Is there a complete gap above band 4 of a square lattice with plane group p4?

An atom in the infinite continuum has H = −∇² + V with

V = −0.6 (cos x + cos y) + 0.8 cos x cos y + 0.5 [cos(2x − y) + cos(x + 2y)].

Lengths are in units of a/2π and energies of (2πħ/a)²/2m, for a square of side a. Reciprocal vectors G = (h, j) have integer entries, and |G|² = h² + j². Bound Δ = min E₅(k) − max E₄(k), over the whole Brillouin zone of the primitive cell.

Bounds are rounded outwards (lower ones down, upper ones up), and squared distances are rounded up. Percentages and bounds on Δ come from the printed numbers, unless marked “before rounding” or “by slope”.

Term by term V ≥ −(0.6×2 + 0.8×1 + 0.5×2) = −3, and subdividing the cell proves V ≥ v = −1.55. Treated as separate oscillators (uncertified), the wells give Δ ≈ 1.7.

well at (in units of π) | per primitive cell | V | curvatures κ | quanta √(2κ) | lowest level
(0.61, 0.15) | 4 | −1.54 | 2.33, 3.32 | 2.16, 2.58 | 0.83
(1, 1) | 1 | 1.00 | 1.10, 1.10 | 1.48, 1.48 | 2.48

Symmetry and time reversal leave 1/4 of the zone, a triangle with corners Γ = (0, 0), M = (1/2, 1/2) and M′ = (1/2, −1/2), where |k|² ≤ 1/2. Plane waves up to a cutoff give upper bounds. On the rest H(k) ≥ d(G) = (|G| − |k|max)² − 1.55. If every d exceeds 1.9, subtracting Σ V|G⟩⟨G|V/(d − 1.9) over them (Schur) gives a lower matrix, whose levels below 1.9 are lower bounds at every k. Where a coarse search puts the edges, the two matrices give:

G² up to | waves | least d | E₄ at (3/10, 3/10) | E₅ at Γ
2 | 9 | (√4 − 0.707)² − 1.55 ≈ 0.1 | ≤ 1.197, no lower bound | ≤ 1.320, no lower bound
5 | 21 | (√8 − 0.707)² − 1.55 ≈ 3.0 | [0.973, 1.061] | [1.171, 1.301]
13 | 45 | (√16 − 0.707)² − 1.55 ≈ 9.3 | [1.0409, 1.0421] | [1.27676, 1.27693]
29 | 97 | (√32 − 0.707)² − 1.55 ≈ 23.0 | [1.041350, 1.041352] | [1.276834, 1.276836]

With 97 waves, the symmetry points and corners show that Δ ≤ 1.277 − 1 = 0.277:

k | levels for V = 0 | lower bands, roughly | E₄ | E₅
Γ | 0, 1 (×4) | −0.32, 0.45, 0.63 | [0.631, 0.632] | [1.276, 1.277]
X = (1/2, 0) | 1/4 (×2), 5/4 (×4) | −0.19, 0.05, 0.67 | [0.804, 0.805] | [1.480, 1.481]
M | 1/2 (×4), 5/2 (×8) | 0.02, 0.08, 0.08 | [1.000, 1.001] | [1.765, 1.766]

In between, use that H(k) − |k|² is affine in k. Cut the domain into six cells and freeze the four lowest states of each centre. Their top Ritz value is at least E₄ and convex in k, so the corners prove E₄ ≤ 1.139:

corners | top Ritz value there
Γ, (1/4, 1/4), (1/2, 0) | 0.778, 1.081, 0.975
Γ, (1/2, 0), (1/4, −1/4) | 0.822, 0.932, 1.088
(1/4, −1/4), (1/2, −1/4), M′ | 1.139, 1.067, 1.055
(1/4, −1/4), (1/2, 0), (1/2, −1/4) | 1.090, 0.871, 1.104
(1/4, 1/4), (1/2, 1/4), (1/2, 0) | 1.102, 1.098, 0.908
(1/4, 1/4), M, (1/2, 1/4) | 1.139, 1.052, 1.068

For E₅, cut the domain afresh, and in each cell add to the lower matrix a large multiple of the projector on the centre's four lowest states. That has rank four, so the least eigenvalue μ is still at most E₅. For any point c, μ − |k − c|² is concave in k, so its least value at the corners bounds the whole cell. With rounded entries this gives E₅ ≥ 1.181:

corners | μ there | c | squared distance to c | least difference
Γ, (1/4, 0), (1/4, −1/4) | 1.190, 1.430, 1.387 | Γ | 0, 0.063, 0.125 | 1.190
Γ, (1/4, 1/4), (1/4, 0) | 1.192, 1.367, 1.443 | Γ | 0, 0.125, 0.063 | 1.192
(1/4, −1/4), (1/2, 0), M′ | 1.385, 1.181, 1.661 | (1/2, 0) | 0.125, 0, 0.250 | 1.181
(1/4, 0), (1/4, 1/4), (1/2, 0) | 1.448, 1.401, 1.471 | (0.3, 0.2) | 0.043, 0.005, 0.080 | 1.391
(1/4, 0), (1/2, 0), (1/4, −1/4) | 1.464, 1.409, 1.412 | (0.38, −0.12) | 0.032, 0.029, 0.034 | 1.378
(1/4, 1/4), M, (1/2, 0) | 1.402, 1.655, 1.220 | (1/2, 0) | 0.125, 0.250, 0 | 1.220

Conversely, E₄ ≥ 1.0450330 at about (0.323, −0.322), found by the bisection below, and E₅ ≤ 1.2768353 at Γ, so Δ ≤ 0.2318023. The slack is the distance to that, as a share of its size. Now bisect the worst cell repeatedly, each half keeping its parent's bound if that is better. Here the corner values and distances aren't rounded. For comparison, the last column uses only that √(E + 1.55) has slope at most 1 in k, with at least as many cells.

cells | max E₄ ≤ | min E₅ ≥ | Δ ≥ | slack | time | Δ ≥, by slope
1 + 1 | 1.862 | 0.733 | −1.129 | 587% | 9 ms | −2.725
6 + 6 | 1.139 | 1.181 | 0.042 | 82% | 71 ms | −1.091
24 + 24 | 1.074 | 1.276 | 0.202 | 13% | 0.3 s | −0.338
100 + 100 | 1.04578 | 1.27683 | 0.23105 | 0.32% | 1.3 s | 0.025
400 + 100 | 1.0450344 | 1.2768345 | 0.2318001 | 0.00095% | 2.6 s | 0.168

So 0.2318001 ≤ Δ ≤ 0.2318023, and the gap is complete. Before rounding, the cutoff's uncertainty in the two levels behind the upper bound makes up nearly all of this interval. Discarding the cells whose bounds rule them out puts the maximum within 0.012 of (0.323, −0.322) and the minimum within 0.0007 of Γ, up to symmetry, so the gap is indirect. The symmetry points and corners alone overestimate Δ by at least 1.276 − 1.001 − 0.2319 = 0.0431. The oscillator estimate is about 7.3 times the gap.

The same proof at other depths gives:

V scaled by | max E₄ | min E₅ | Δ
0.25 | [1.310, 1.312] | [1.106, 1.108] | [−0.206, −0.202]
0.5 | [1.223, 1.225] | [1.204, 1.206] | [−0.021, −0.017]
0.75 | [1.134, 1.135] | [1.265, 1.266] | [0.130, 0.132]
1 | [1.0450330, 1.0450344] | [1.2768345, 1.2768353] | [0.2318001, 0.2318023]

The gap opens between 0.5 and 0.75 times this depth.